The third electron miniband of a GaAs/AlGaAs superlattice with six layers in 17.7 nm

At zero in-plane momentum, an electron's envelope u(z) has H = −(d/dz) p (d/dz) + V, with p = (38.1/m) meV nm² for a relative mass m. These model layers repeat without end:

layer | material | d (nm) | V (meV) | m
1 | Al0.3Ga0.7As | 3.5 | 250 | 0.092
2 | GaAs | 4 | 0 | 0.067
3 | Al0.4Ga0.6As | 1 | 330 | 0.1
4 | GaAs | 4 | 0 | 0.067
5 | Al0.4Ga0.6As | 1.2 | 330 | 0.1
6 | Al0.1Ga0.9As | 4 | 85 | 0.075

Enclose miniband 3 for all Bloch vectors, in meV.

All bounds are rounded outwards (lower ones down, upper ones up). Widths, gaps and percentages come from the printed bounds.

A free (Neumann) cut lets u jump, so it can only lower the levels. A hard (Dirichlet) one forces u = 0, and can only raise them. Neither leaves any dependence on the Bloch vector. Cutting all six interfaces leaves boxes with levels V + p(jπ/d)², from j = 0 if free and j = 1 if hard. Here p ≈ 414.13, 568.7, 381.0, 568.7, 381.0, 508.0 and pπ²/d² ≈ 333.7, 350.8, 3760, 350.8, 2611, 313.4. Rounded outwards, the free levels start 0, 0, 85, 250 and the hard ones 351, 351, 399, 584.

Cutting through the middles of layers 1, 3 and 5 leaves three wells.

between layers | lowest free levels ≥ | lowest hard levels ≤
1 and 3 | 69.5, 303.1 | 145.2, 580.9
3 and 5 | 59.3, 343.3 | 186.7, 765.0
5 and 1 | 139.9, 322.3 | 211.8, 589.6

Sorted, these put miniband 3 in [139.9, 211.8] and miniband 4 above 303.1, which proves a gap between them.

Each level is certified by a count. A layer's solution with end values u and w gives ⟨H − E⟩ = a(u² + w²) − 2buw, where q = √(|E − V|/p), a = pq cot qd and b = pq/sin qd (hyperbolic if E < V). Adding these forms gives an exact Schur complement, a cyclic matrix in which neighbouring interfaces couple by −b (the last by +b if u is antiperiodic). So the levels below E number Σ ⌊qd/π⌋, over layers with E > V, plus that matrix's negative pivots (Wittrick–Williams).

By Floquet theory the bottom of miniband 3 is the third periodic level. At E = 177.1, with p and q unrounded in the later columns:

layer | E − V | q | qd | a | b
1 | −72.9 | 0.4196 | 1.468 | 193.21 | 84.50
2 | 177.1 | 0.5581 | 2.232 | −247.04 | 402.17
3 | −152.9 | 0.6335 | 0.633 | 430.65 | 356.66
4 | 177.1 | 0.5581 | 2.232 | −247.04 | 402.17
5 | −152.9 | 0.6335 | 0.760 | 376.43 | 288.86
6 | 92.1 | 0.4258 | 1.703 | −28.80 | 218.21

From the interface before layer 1, the diagonal is 164.41, −53.83, 183.61, 183.61, 129.39, 347.63 and the corner entry −218.21. These rounded entries have pivots 164, −97.3, 1847, 115, −1280, 1.4, of the same signs as the exact ones, so the count is 0 + 2 = 2 and the bottom is above 177.1.

The top of miniband 3 is the third antiperiodic level. At E = 192.1:

layer | E − V | q | qd | a | b
1 | −57.9 | 0.3739 | 1.309 | 179.23 | 90.26
2 | 192.1 | 0.5812 | 2.325 | −310.43 | 453.44
3 | −137.9 | 0.6016 | 0.602 | 425.89 | 358.95
4 | 192.1 | 0.5812 | 2.325 | −310.43 | 453.44
5 | −137.9 | 0.6016 | 0.722 | 370.83 | 291.51
6 | 107.1 | 0.4592 | 1.837 | −63.51 | 241.74

From the interface before layer 1, the diagonal is 115.72, −131.20, 115.46, 115.46, 60.40, 307.32 and the corner entry 241.74. These rounded entries have pivots 116, −202, 1135, 2.0, −104134, −1.1, of the same signs as the exact ones, so the count is 0 + 3 = 3 and the top is below 192.1.

Bisecting on the same count gives the levels for each choice of cut:

cut at | bottom ≥ | top ≤ | excess over the last row's width | time
every interface | 85 | 399 | 2009% | –
every barrier | 139.9 | 211.8 | 383% | 0.5 s
middle of layer 1 only | 171.3 | 196.2 | 67% | 84 ms on average
middle of layer 2 only | 143 | 312 | 1035% | –
middle of layer 3 only | 174.4 | 194.8 | 37% | –
middle of layer 4 only | 150 | 320 | 1042% | –
middle of layer 5 only | 149.4 | 197.3 | 222% | –
middle of layer 6 only | 165 | 314 | 901% | –
no cut | 177.17 | 192.06 | – | 94 ms

The free cut in layer 5 loses about 28 at the bottom. Adding γu² just after it and subtracting γu² just before it changes nothing in the uncut crystal, but makes the bound 172.57 at γ = 320, 177.17 at γ = 640 and 170.22 at γ = 1300 meV nm. These γ are chosen from the uncut crystal's edge state, as about half, once and twice its p(du/dz)/u ≈ 638 there.

With no cut, the bottom is also at most 177.18 and the top at least 192.05, so the width lies in [14.87, 14.89]. Miniband 2 ends in [131.48, 131.49], so the gap below lies in [45.68, 45.70]. Miniband 4 starts in [319.43, 319.44], so the gap above lies in [127.37, 127.39].